Eight spin-½ bosons on Haldane's sphere at 2l = 6 with Coulomb repulsion, total spin 3

N = 8 spin-½ bosons share the 7 orbitals of one Landau level on a sphere, a finite shell with l = 3. That is the value 2l = N − 2 of the Moore–Read ν = 1 state. With n_m the number of pairs of angular momentum 2l − m (spin triplets for even m, singlets otherwise), and Haldane's pseudopotentials V_m as coefficients,
H = 1.0196 n₀ + 0.5302 n₁ + 0.4149 n₂ + 0.3622 n₃ + 0.3336 n₄ + 0.3179 n₅ + 0.3109 n₆.
These are the rounded values for 1/r (in units of e²/εℓ) in the n = 0 Landau level, with r the chord in magnetic lengths ℓ and radius √3. There is no neutralizing background. Bound the lowest energy E with total spin S = 3.

Bounds are rounded outwards (lower ones down, upper ones up), and the certificate's constant down. Gaps come from the printed numbers.

The 7 numbers n_m ≥ 0 sum to 28, of which S(S + 1)/2 + 3N(N − 2)/8 = 24 are triplets. Spread evenly over the pair states they give 18.03, the mean energy of all 9,009 states with S = S_z = 3. The best S = 3 vector in 638 occupation states (20 ms) gives E ≤ 14.17. Gaps to the upper bound are given as shares of the 3.86 gained below that mean.

Minimizing ⟨H⟩ over mean n_m, under conditions that every state obeys, bounds E from below. The rank-k density multipole has the square G_k = 8 + 2 Σ R_k(m) n_m ≥ 0, where the 6j symbol in R_k(m) = 7(−1)^m{3 3 6−m; 3 3 k} makes it a polynomial in x = (6 − m)(7 − m)/24 − 1: R₁ = x, R₂ = (24 x² + x − 8)/15. The spin density gives G′_k = 24 + 2 (Σ_triplet − 3 Σ_singlet) R_k n_m ≥ 0.
With G₁ alone, the minimum 11.85 has n₁ = 8/3, n₂ = 24 and n₃ = 4/3, where R₁ ≈ 0.250, −0.167, −0.500 and G₁ = 0.
With G₁ and G₂ alone, the minimum 13.45 has n₀ = 236/77, n₁ = 4, n₂ = 180/11 and n₆ = 32/7, where R₂ ≈ 0.417, −0.417, −0.500, 1.000 and G₁ = G₂ = 0.
Each row gives the bound, and the multipole that its minimum violates most (relative to its constant term), both from unrounded n_m.
conditions | E ≥ | gap | worst multipole | time
G_k, k ≤ 1 | 11.85 | 60% | G₂ = −19 | <1 ms
G_k, k ≤ 2 | 13.45 | 19% | all ≥ 0 | <1 ms
all G_k, G′_k | 13.45 | 19% | all ≥ 0 | 1 ms
Onsager's choice, subtracting the potential's own multipole expansion, gives 12.96 (gap 31%).

A rounded certificate for the full linear program subtracts
0.2343 G₁ + 0.0955 G₂ + 0.0959 (triplets − 24)
from H, leaving the constant −0.3368 and pair energies ≥ 0.4926. So E ≥ 28·0.4926 − 0.3368 ≥ 13.45. The best trial state's excess of 0.72 over that sits, by unrounded values, in G₂ (40%), n₄ (23%), n₃ (17%), G₁ (16%) and n₅ (4%).

In all, 13.45 ≤ E ≤ 14.17.

The mean n_m at each optimum, and the structure factor from all the unrounded n_m (uncertified):
m | x | spread evenly | linear program | best trial
0 | 0.75 | 11.14 | 3.06 | 4.70
1 | 0.25 | 2.10 | 4.00 | 2.88
2 | −0.17 | 7.71 | 16.36 | 13.02
3 | −0.50 | 1.33 | 0 | 0.87
4 | −0.75 | 4.29 | 0 | 4.49
5 | −0.92 | 0.57 | 0 | 0.25
6 | −1.00 | 0.86 | 4.57 | 1.79
G_k/8 for k = 1, …, 6, linear program: 0, 0, 0.17, 3.92, 0.85, 2.32.
Best trial: 0.06, 0.38, 1.19, 2.32, 1.72, 1.98.

The same conditions, spin by spin:
S | E ≥ | E ≤
0 | 13.12 | 13.80
1 | 13.16 | 13.88
2 | 13.26 | 13.79
3 | 13.45 | 14.17
4 | 13.83 | 14.21
The ground state must have S ≤ 3. A Zeeman term −B S_z forces S = 4 when B > 0.76, and can't when 0 ≤ B < 0.02.